Is there a complete gap above band 1 of a centred rectangular lattice with plane group c2mm?

An atom in the infinite continuum has H = −∇² + V with

V = −2 cos x cos y − cos 2y.

The coordinates are the phases bᵢ·r of the conventional cell's reciprocal basis, so ∇² = ∂x² + 0.75∂y², with energies in units of ħ²b₁²/2m. Reciprocal vectors G = (h, j) have integer entries with h + j even, and |G|² = h² + 0.75j². Bound Δ = min E₂(k) − max E₁(k), over the whole Brillouin zone of the primitive cell.

Bounds are rounded outwards (lower ones down, upper ones up), and squared distances are rounded up. Percentages and bounds on Δ come from the printed numbers, unless marked “before rounding” or “by slope”.

Term by term, V ≥ v = −(2×1 + 1×1) = −3. Treated as separate oscillators (uncertified), the wells give Δ ≈ 2.0.

well at (in units of π) | per primitive cell | V | curvatures κ | quanta √(2κ) | lowest level
(0, 0) | 1 | −3.00 | 2.00, 4.50 | 2.00, 3.00 | −0.50

Symmetry and time reversal leave 1/4 of the zone, a quadrilateral with corners Γ = (0, 0), (0, 1), (7/8, 0) and (1/8, 1), where |k|² ≤ 49/64. Plane waves up to a cutoff give upper bounds. On the rest H(k) ≥ d(G) = (|G| − |k|max)² − 3. If every d exceeds 1.1, subtracting Σ V|G⟩⟨G|V/(d − 1.1) over them (Schur) gives a lower matrix, whose levels below 1.1 are lower bounds at every k. Where a coarse search puts the edges, the two matrices give:

G² up to | waves | least d | E₁ at (0, 1) | E₂ at (1/2, 1/2)
4 | 9 | (√7 − 0.875)² − 3 ≈ 0.1 | ≤ −0.60, no lower bound | ≤ 0.68, no lower bound
12 | 23 | (√15.75 − 0.875)² − 3 ≈ 6.6 | [−0.7524, −0.7479] | [0.5528, 0.5576]
27 | 47 | (√27.75 − 0.875)² − 3 ≈ 16.3 | [−0.75044, −0.75042] | [0.55499, 0.55502]

With 47 waves, the symmetry points and corners show that Δ ≤ 0.56 + 0.76 = 1.32:

k | levels for V = 0 | E₁ | E₂
Γ | 0, 7/4 (×4) | [−0.87, −0.86] | [0.95, 0.96]
(1/2, 1/2) | 7/16 (×2) | [−0.80, −0.79] | [0.55, 0.56]
(0, 1) | 3/4 (×2) | [−0.76, −0.75] | [0.65, 0.66]
(7/8, 0) | 0.77 (×3) | [−0.76, −0.75] | [0.63, 0.64]

In between, use that H(k) − |k|² is affine in k. Cut the domain into six cells and freeze the lowest state of each centre. Its energy is at least E₁ and convex in k, so the corners prove E₁ ≤ −0.55, as the worst cell keeps the better bound that the same test gave on a larger cell, from which it was cut:

corners | top Ritz value there | bound kept from a larger cell
Γ, (0, 1), (1/16, 1/2) | −0.71, −0.53, −0.80 | −0.55 on Γ, (0, 1), (1/8, 1)
Γ, (7/16, 0), (1/2, 1/2) | −0.76, −0.78, −0.66 | –
Γ, (1/2, 1/2), (1/16, 1/2) | −0.76, −0.66, −0.78 | –
(1/16, 1/2), (0, 1), (1/8, 1) | −0.70, −0.71, −0.72 | –
(1/16, 1/2), (1/2, 1/2), (1/8, 1) | −0.75, −0.71, −0.64 | –
(7/16, 0), (7/8, 0), (1/2, 1/2) | −0.75, −0.65, −0.71 | –

For E₂, cut the domain afresh, and in each cell add to the lower matrix a large multiple of the projector on the centre's lowest state. That has rank one, so the least eigenvalue μ is still at most E₂. For any point c, μ − |k − c|² is concave in k, so its least value at the corners bounds the whole cell. With rounded entries this gives E₂ ≥ 0.44:

corners | μ there | c | squared distance to c | least difference
Γ, (0, 1), (1/8, 1) | 0.95, 0.64, 0.62 | (0.09, 0.72) | 0.40, 0.07, 0.07 | 0.55
Γ, (1/4, 1/4), (1/16, 1/2) | 0.94, 0.71, 0.76 | (0.21, 0.3) | 0.12, 0.01, 0.06 | 0.70
Γ, (7/16, 0), (1/2, 1/2) | 0.88, 0.64, 0.45 | (1/2, 1/2) | 0.44, 0.20, 0 | 0.44
(1/16, 1/2), (1/2, 1/2), (1/8, 1) | 0.71, 0.51, 0.62 | (0.38, 0.67) | 0.13, 0.04, 0.15 | 0.47
(1/4, 1/4), (1/2, 1/2), (1/16, 1/2) | 0.72, 0.48, 0.72 | (1/2, 1/2) | 0.11, 0, 0.20 | 0.48
(7/16, 0), (7/8, 0), (1/2, 1/2) | 0.62, 0.55, 0.55 | (0.69, 0.25) | 0.12, 0.09, 0.09 | 0.46

Conversely, E₁ ≥ −0.750435 at (0, 1) and E₂ ≤ 0.555012 at (1/2, 1/2), so Δ ≤ 1.305447. The slack is the distance to that, as a share of its size. Now bisect the worst cell repeatedly, each half keeping its parent's bound if that is better. Here the corner values and distances aren't rounded. For comparison, the last column uses only that √(E + 3) has slope at most 1 in k, with at least as many cells.

cells | max E₁ ≤ | min E₂ ≥ | Δ ≥ | slack | time | Δ ≥, by slope
2 + 2 | −0.40 | 0.15 | 0.55 | 58% | 10 ms | −2.71
6 + 6 | −0.55 | 0.45 | 1.00 | 23% | 38 ms | −1.39
24 + 24 | −0.736 | 0.550 | 1.286 | 1.5% | 0.2 s | 0.14
100 + 100 | −0.750408 | 0.554998 | 1.305406 | 0.0031% | 0.9 s | 0.83

So 1.305406 ≤ Δ ≤ 1.305447, and the gap is complete. Before rounding, the cutoff's uncertainty in the two levels behind the upper bound makes up 60% of this interval. Discarding the cells whose bounds rule them out puts the maximum within 0.032 of (0, 1) and the minimum within 0.028 of (1/2, 1/2), up to symmetry, so the gap is indirect. The oscillator estimate is about 1.5 times the gap.

The same proof at other depths gives:

V scaled by | max E₁ | min E₂ | Δ
0.25 | [0.47, 0.48] | [0.54, 0.55] | [0.06, 0.08]
0.5 | [0.10, 0.12] | [0.60, 0.61] | [0.48, 0.51]
0.75 | [−0.31, −0.29] | [0.61, 0.62] | [0.90, 0.93]
1 | [−0.750435, −0.750408] | [0.554998, 0.555012] | [1.305406, 1.305447]